Cluster expansion of a lattice gas on the square bilayer: how to share the energy among clusters

The infinite square bilayer consists of the integer points (x, y, z) with z = 0 or 1, with metric R² = x² + y² + z². Each site has an occupation n = 0 or 1, and H = Σ V nᵢnⱼ + Σ W nᵢnⱼnₖ − Σ μ nᵢ, counting each pair once, with couplings labelled by symmetry class. W₁ acts on every image of the right triangle (0,0,0), (1,0,0), (0,0,1) (4 per site). W₂ acts on every image of the right triangle (0,0,0), (1,0,0), (0,1,0) (4 per site).

class | R² | example | pairs per site
1 | 1 | (0,0,0) to (1,0,0), Δz = 0 | 2
1′ | 1 | (0,0,0) to (0,0,1), Δz = ±1 | 1/2
2 | 2 | (0,0,0) to (1,0,1), Δz = ±1 | 2

Bound the ground-state energy per site, E₀, for (V₁, V₁′, V₂, W₁, W₂, μ) = (4, 2, 1, 1, −1, 22), (3, 1, 1, −1, 1, 15) and (4, 4, 2, 1, −1, 16).

With spatial averages θ = ⟨n⟩, P = ⟨nᵢnⱼ⟩ and T = ⟨nᵢnⱼnₖ⟩, the energy per site is E = 2V₁P₁ + (1/2)V₁′P₁′ + 2V₂P₂ + 4W₁T₁ + 4W₂T₂ − μθ. If a cluster's energy ε averages to E over its symmetry images, then E₀ ≥ min ε. Equal shares divide each coefficient by the number of such terms in the cluster. Optimized shares, from a linear program, move weight between terms that are congruent under the lattice's symmetries. Consistent marginals also allow differences of congruent products that are not in H, which average to zero too. Every bound is checked exactly on all states. The clusters need not be nested, and a site's letter also stands for its value.

sites | cluster | terms in θ, P₁, P₁′, P₂, T₁, T₂ | states up to symmetry
6 | a (0,−1,0), b (−1,0,0), c (0,0,0), d (1,0,0), e (0,1,0), f (0,0,1) | 6, 4, 1, 4, 4, 4 | 24
8 | a (0,0,0), b (1,0,0), c (0,1,0), d (1,1,0), e (0,0,1), f (1,0,1), g (0,1,1), k (1,1,1) | 8, 8, 4, 8, 16, 8 | 34
10 | a (0,−1,0), b (−1,0,0), c (0,0,0), d (1,0,0), e (0,1,0), f (0,−1,1), g (−1,0,1), k (0,0,1), l (1,0,1), m (0,1,1) | 10, 8, 5, 8, 16, 8 | 123
12 | a (0,0,0), b (1,0,0), c (2,0,0), d (0,1,0), e (1,1,0), f (2,1,0), g (0,0,1), k (1,0,1), l (2,0,1), m (0,1,1), o (1,1,1), p (2,1,1) | 12, 14, 6, 14, 28, 16 | 592

The 8-site cluster can be checked by hand. The table below lists its states up to symmetry, with their sums of the terms in θ, P₁, P₁′, P₂, T₁, T₂, and their energies.
For (4, 2, 1, 1, −1, 22), equal shares for (θ, P₁, P₁′, P₂, T₁, T₂) are (−11/4, 1, 1/4, 1/4, 1/4, −1/2), which gives ε₁ ≥ −12.
For (3, 1, 1, −1, 1, 15), equal shares are (−15/8, 3/4, 1/8, 1/4, −1/4, 1/2), which gives ε₂ ≥ −63/8.
For (4, 4, 2, 1, −1, 16), equal shares are (−2, 1, 1/2, 1/2, 1/4, −1/2), which gives ε₃ ≥ −7.

abcdefgk | sums of its terms | 4ε₁ | 8ε₂ | 4ε₃
00000000 | 0, 0, 0, 0, 0, 0 | 0 | 0 | 0
00000001 | 1, 0, 0, 0, 0, 0 | −11 | −15 | −8
00000011 | 2, 1, 0, 0, 0, 0 | −18 | −24 | −12
00000110 | 2, 0, 0, 0, 0, 0 | −22 | −30 | −16
00000111 | 3, 2, 0, 0, 0, 1 | −27 | −29 | −18
00001111 | 4, 4, 0, 0, 0, 4 | −36 | −20 | −24
00010001 | 2, 0, 1, 0, 0, 0 | −21 | −29 | −14
00010010 | 2, 0, 0, 1, 0, 0 | −21 | −28 | −14
00010011 | 3, 1, 1, 1, 1, 0 | −26 | −38 | −15
00010110 | 3, 0, 0, 2, 0, 0 | −31 | −41 | −20
00010111 | 4, 2, 1, 2, 2, 1 | −33 | −43 | −18
00011000 | 2, 0, 0, 0, 0, 0 | −22 | −30 | −16
00011001 | 3, 0, 1, 0, 0, 0 | −32 | −44 | −22
00011010 | 3, 1, 0, 1, 0, 0 | −28 | −37 | −18
00011011 | 4, 2, 1, 1, 1, 1 | −35 | −43 | −21
00011110 | 4, 2, 0, 2, 0, 1 | −36 | −40 | −22
00011111 | 5, 4, 1, 2, 2, 4 | −42 | −34 | −24
00110011 | 4, 2, 2, 2, 4, 0 | −28 | −50 | −12
00110101 | 4, 2, 1, 2, 2, 0 | −31 | −47 | −16
00110110 | 4, 1, 1, 2, 1, 0 | −36 | −51 | −21
00110111 | 5, 3, 2, 3, 5, 1 | −35 | −55 | −15
00111100 | 4, 2, 0, 2, 0, 0 | −34 | −44 | −20
00111101 | 5, 3, 1, 3, 2, 1 | −39 | −50 | −20
00111111 | 6, 5, 2, 4, 6, 4 | −42 | −46 | −18
01100110 | 4, 0, 2, 0, 0, 0 | −42 | −58 | −28
01100111 | 5, 2, 2, 2, 2, 1 | −43 | −57 | −24
01101001 | 4, 0, 0, 4, 0, 0 | −40 | −52 | −24
01101011 | 5, 2, 1, 4, 2, 1 | −42 | −54 | −22
01101111 | 6, 4, 2, 4, 4, 4 | −48 | −48 | −24
01110111 | 6, 4, 3, 4, 8, 2 | −39 | −63 | −14
01111011 | 6, 4, 2, 5, 6, 2 | −41 | −58 | −16
01111110 | 6, 4, 2, 4, 4, 2 | −44 | −56 | −20
01111111 | 7, 6, 3, 6, 10, 5 | −44 | −54 | −14
11111111 | 8, 8, 4, 8, 16, 8 | −44 | −52 | −8

For (4, 2, 1, 1, −1, 22), take vacancies only at (0,0,1), with periods (1,1,0), (1,−1,0) (4-site cell). Its moments (θ, P₁, P₁′, P₂, T₁, T₂) are (3/4, 1/2, 1/2, 1/2, 1/4, 1/2), so E₀ ≤ −12. The table gives a lowest state of each cluster under equal shares, and its lower bounds. Gaps, in brackets, are relative to the ordering energy (a uniformly random configuration’s energy minus this one’s), −33/4 + 12 = 15/4. Consistent marginals gain nothing over optimized shares on these clusters. An entry “same” repeats the bound to its left.

sites | lowest state | equal | optimized
6 | 110111 | −49/3 (116%) | −37/3 (8.9%)
8 | 01101111 | −12 | same
10 | 1101111011 | −84/5 (128%) | −12
12 | 010101111111 | −12 | same

So E₀ = −12. On 6 sites equal shares pick 110111, which, averaged over the cluster's symmetries, gives ⟨c⟩ = 0 but ⟨f⟩ = 1, although these are congruent.

For (3, 1, 1, −1, 1, 15), take vacancies only at (0,0,0), (0,0,1), with periods (2,0,0), (0,2,0) (8-site cell). Its moments are (3/4, 1/2, 3/4, 1/2, 1/2, 1/4), so E₀ ≤ −63/8. Gaps, in brackets, are relative to the ordering energy, −43/8 + 63/8 = 5/2. Consistent marginals gain nothing over optimized shares on these clusters.

sites | lowest state | equal | optimized
6 | 110111 | −21/2 (105%) | −25/3 (18%)
8 | 01110111 | −63/8 | same
10 | 1101111011 | −58/5 (149%) | −25/3 (18%)
12 | 101111101111 | −739/84 (37%) | −63/8

So E₀ = −63/8.

For (4, 4, 2, 1, −1, 16), take particles only where x + y ≡ 0 mod 2 (4-site cell). Its moments are (1/2, 0, 1/2, 0, 0, 0), so E₀ ≤ −7. Gaps, in brackets, are relative to the ordering energy, −9/2 + 7 = 5/2. Consistent marginals gain nothing over optimized shares on these clusters.

sites | lowest state | equal | optimized
6 | 110110 | −32/3 (147%) | −22/3 (13%)
8 | 01100110 | −7 | same
10 | 1101111011 | −56/5 (168%) | −7
12 | 010101010101 | −7 | same

So E₀ = −7. On 6 sites equal shares pick 110110, which gives ⟨a⟩ = 1 but ⟨f⟩ = 0.

The linear programs for the two largest clusters took 0.06 s on 10 sites and 0.2 s on 12 sites.